A quantum dot of 14 unit cubes in three layers

Layer 1:
· A ·
B C ·
D E ·

Layer 2:
· F ·
G H ·
I J ·

Layer 3:
· · ·
K L M
N · ·

Layers are stacked along z, with x to the right and y up the page. Bound the lowest eigenvalue λ of the continuum −∇² in the union of A to N, with ψ = 0 on its surface. How is the kinetic energy shared between the directions?

Bounds, including the ranges in percent, are rounded outwards (lower ones down, upper ones up). Gaps and those ranges come from the printed bounds.

Enlarging the dot lowers λ, so the enclosing 3×3×3 box gives λ ≥ π²(1/9 + 1/9 + 1/9) ≥ 3.289. The ball of the same volume 14, with a radius just under 1.4952, lies lower too (Faber–Krahn), so λ ≥ π²/1.4952² ≥ 4.414. Along a wall-to-wall chord of length ℓ, the kinetic energy is at least π²/ℓ² per unit probability. Summed over the axis-parallel chords through a point, 1/ℓ² is 1/9 + 1/9 + 1/4 = 17/36 in C, H and K; 1/9 + 1/4 + 1/4 = 11/18 in B, D, E, G, I and J; 1/9 + 1/9 + 1 = 11/9 in L; 1/9 + 1/4 + 1 = 49/36 in A, F and N; 1/9 + 1 + 1 = 19/9 in M. So λ ≥ 17π²/36 ≥ 4.660.

A plane section, which costs at least its own lowest level (certified separately), can replace two of the chords. Each cube then pays for its section and for the chord normal to it.

normal | sections and their lower bounds | a cheapest cube | λ ≥
x | ACEFHJL 3.26; BDGIKN 3.56; M 19.73 | L: 3.26 + π²/9 | 4.35
y | BCGHKLM 3.47; DEIJN 4.69; AF 12.33 | C: 3.47 + π²/9 | 4.56
z | ABCDE, FGHIJ 4.69; KLMN 9.35 | B: 4.69 + π²/9 | 5.78

The inscribed 2×2×2 box BCDEGHIJ gives λ ≤ 3π²/4 ≤ 7.403. A better trial state mixes the normalized ground states of four boxes, each extended by zero: u₁ on BCDEGHIJ (2×2×2, level 7.403), u₂ on ACEFHJ (1×3×2, level 13.44), u₃ on BCGHKL (2×1×3, level 13.44) and u₄ on BDGIKN (1×2×3, level 13.44). Where they overlap, (∫uᵢuⱼ, ∫∇uᵢ·∇uⱼ) is (0.486, 2.94) for u₁u₂, u₁u₃ and u₁u₄; (0.348, 1.63) for u₂u₃; (0.360, 2.18) for u₃u₄. These are rounded to the safe side, and ψ = 10u₁ + u₂ + u₃ + u₄ has ∫ψ² ≥ 133.576 and ∫|∇ψ|² ≤ 964.64, so λ ≤ 7.222.

Hersch's method gives each shared face its own number p, and adds p∫ψ² over that face to the energy on one side and −p∫ψ² on the other, which changes nothing in total. Each cube then separates into intervals with these Robin coefficients at their ends (∞ at walls), and λ is at least the lowest cube's level. The table gives each interval's two coefficients and its ground state, with rounded constants and coordinates measured within the cube, and adds up the exact levels, each rounded down.

cube | x ends: ground state | y | z | level ≥
A | (∞, ∞): sin(πx) | (−2.2, ∞): sinh(2.14(1−y)) | (∞, −0.5): sin(1.17z) | 9.86 − 4.58 + 1.35 = 6.63
B | (∞, −0.3): sin(1.35x) | (0.2, ∞): sin(1.69(1−y)) | (∞, −0.3): sin(1.35z) | 1.82 + 2.85 + 1.82 = 6.49
C | (0.3, ∞): sin(1.74(1−x)) | (0.1, 2.2): sin(1.17(1−y) + 0.49) | (∞, −0.2): sin(1.43z) | 3.03 + 1.36 + 2.05 = 6.44
D | (∞, 0): sin(πx/2) | (∞, −0.2): sin(1.43y) | (∞, −0.3): sin(1.35z) | 2.46 + 2.05 + 1.82 = 6.33
E | (0, ∞): cos(πx/2) | (∞, −0.1): sin(1.50y) | (∞, −0.4): sin(1.26z) | 2.46 + 2.26 + 1.59 = 6.31
F | (∞, ∞): sin(πx) | (−2.6, ∞): sinh(2.57(1−y)) | (0.5, ∞): sin(1.84(1−z)) | 9.86 − 6.61 + 3.37 = 6.62
G | (∞, −0.3): sin(1.35x) | (0.4, ∞): sin(1.79(1−y)) | (0.3, 1.4): cos(1.14z − 0.26) | 1.82 + 3.20 + 1.30 = 6.32
H | (0.3, ∞): sin(1.74(1−x)) | (0.4, 2.6): sin(1.37(1−y) + 0.48) | (0.2, 2): sin(1.20(1−z) + 0.54) | 3.03 + 1.87 + 1.43 = 6.33
I | (∞, 0.4): sin(1.79x) | (∞, −0.4): sin(1.26y) | (0.3, 2): sin(1.25(1−z) + 0.56) | 3.20 + 1.59 + 1.55 = 6.34
J | (−0.4, ∞): sin(1.26(1−x)) | (∞, −0.4): sin(1.26y) | (0.4, ∞): sin(1.79(1−z)) | 1.59 + 1.59 + 3.20 = 6.38
K | (∞, 0.7): sin(1.92x) | (0.9, ∞): sin(1.99(1−y)) | (−1.4, ∞): sinh(1.14(1−z)) | 3.68 + 3.97 − 1.31 = 6.34
L | (−0.7, 3.6): sin(0.438(1−x) + 0.12) | (∞, ∞): sin(πy) | (−2, ∞): sinh(1.92(1−z)) | 0.19 + 9.86 − 3.67 = 6.38
M | (−3.6, ∞): sinh(3.59(1−x)) | (∞, ∞): sin(πy) | (∞, ∞): sin(πz) | −12.93 + 9.86 + 9.86 = 6.79
N | (∞, ∞): sin(πx) | (∞, −0.9): sin(0.542y) | (−2, ∞): sinh(1.92(1−z)) | 9.86 + 0.29 − 3.67 = 6.48

Hence λ ≥ 6.31, set by E, which beats the planes' 5.78. Subdividing tightens this. Each row below uses the optimal p on its grid for the lower bound, and Rayleigh–Ritz with piecewise triquadratic functions for the upper one. Graded parts grow as 1:3:5 from both ends.

parts per side | numbers p | functions | lower | upper | gap/upper | time
1 | 21 | 45 | 6.38 | 6.84 | 6.7% | 10 ms
2 equal | 252 | 595 | 6.49 | 6.74 | 3.7% | 50 ms
4 equal | 2352 | 5895 | 6.59 | 6.72 | 1.9% | 0.7 s
4 graded | 2352 | 5895 | 6.628 | 6.707 | 1.2% | 0.7 s
6 graded | 8316 | 21275 | 6.661 | 6.702 | 0.61% | 6.8 s

Let T be the ground state's kinetic energy along one axis. Multiplying that term by t is the same as dividing lengths along the axis by √t, and the new level is at most 6.702 + (t − 1)T.

axis | t | lower | upper | hence
x | 0.64 | 5.637 | 5.717 | T ≤ 2.96
x | 1.44 | 7.786 | 7.863 | T ≥ 2.46
y | 0.64 | 5.794 | 5.863 | T ≤ 2.53
y | 1.44 | 7.574 | 7.666 | T ≥ 1.98
z | 0.64 | 5.986 | 6.046 | T ≤ 1.99
z | 1.44 | 7.35 | 7.46 | T ≥ 1.47

With 6.661 ≤ λ ≤ 6.702, T is 36% to 45% of λ along x (the best trial state has 40.0%), 29% to 38% of λ along y (the best trial state has 33.6%) and 21% to 30% of λ along z (the best trial state has 26.4%).